A Delsarte–Yudin test of an eigenspace embedding of the local McLaughlin graph as a ground state of 1/r on S²⁰

N = 162 classical particles lie on the unit sphere in ℝ²¹, and r is the chord between two. The energy E sums 1/r over all 13041 pairs, and E₀ is its minimum. The candidate is the vertices of the local McLaughlin graph, which is distance-regular with intersection array {56, 45; 1, 24}, projected on the eigenspace −16 of its adjacency matrix and normalized.

Bounds are rounded outwards (lower ones down, upper ones up).

A vertex has 56, 105 others at graph distances 1, 2. The eigenvalue equation for the inner products t_i at distance i reads 56t₁ = −16, 1 + 10t₁ + 45t₂ = −16t₁, so they are −2/7, 1/7. Their squares sum to 54/7 over all vertices, which confirms the dimension 162/(54/7) = 21.

With t = x·y = 1 − r²/2, a pair has f(t) = 1/(2 − 2t)^(1/2). The zonal polynomials of S²⁰ are P₁ = t, P₂ = (21t² − 1)/20, P₃ = (23t³ − 3t)/20, P₄ = (575t⁴ − 138t² + 3)/440, … Decimals are calculated from unrounded values, and then rounded.
t | partners n | f | P₂ | P₃ | P₄
−2/7 | 56 | 0.623609564 | 1/28 | 11/686 | −2129/211288
1/7 | 105 | 0.763762616 | −1/35 | −31/1715 | 127/132055
So E/N = ½ Σ n f = 57.5586051. The candidate's structure factors S_k = 1 + Σ n P_k are S₁ = 0, S₂ = 0, S₃ = 0, S₄ = 2025/3773, so it's a 3-design. Any configuration's S_k are sums of squares, and for h = Σ c_k P_k,
2E/N = 162c₀ − h(1) + Σ n (f − h) + Σ_(k≥1) c_k S_k.
A bound needs h ≤ f and c₁, c₂, … ≥ 0.

Equality needs h to touch f at each of the candidate's values of t, tangentially. That takes degree 3, which the design's strength covers. The divided differences of f at −2/7, −2/7, 1/7, 1/7 are
order 0: 0.623609564, 0.623609564, 0.763762616, 0.763762616
order 1: 0.242514831, 0.327023787, 0.445528193
order 2: 0.197187564, 0.276510281
order 3: 0.18508634
Newton's products expand as
t + 2/7 = 2/7 + P₁
(t + 2/7)² = 19/147 + (4/7) P₁ + (20/21) P₂
(t + 2/7)²(t − 1/7) = 3/343 + (3/23) P₁ + (20/49) P₂ + (20/23) P₃
So h = 0.720005175 + 0.379335135 P₁ + 0.263343125 P₂ + 0.160944643 P₃. The slack f − h = (t + 2/7)²(t − 1/7)² f⁽⁴⁾(ξ)/24 is nonnegative, like every derivative of f.

Hence E₀/N ≥ (162c₀ − h(1))/2 ≈ (162 × 0.720005175 − 1.52362808)/2. Both slack sums vanish exactly on the candidate, so it is a ground state, and 57.558605 ≤ E₀/N ≤ 57.558606. Newton's products have no negative coefficient on P₁, P₂, …, so the proof works for every f with nonnegative derivatives: the candidate is universally optimal in Cohn and Kumar's sense.

Lower degrees give 56.74 (degree 1, contacts at −0.006) and 57.24 (degree 2, contacts at −1, 0.036).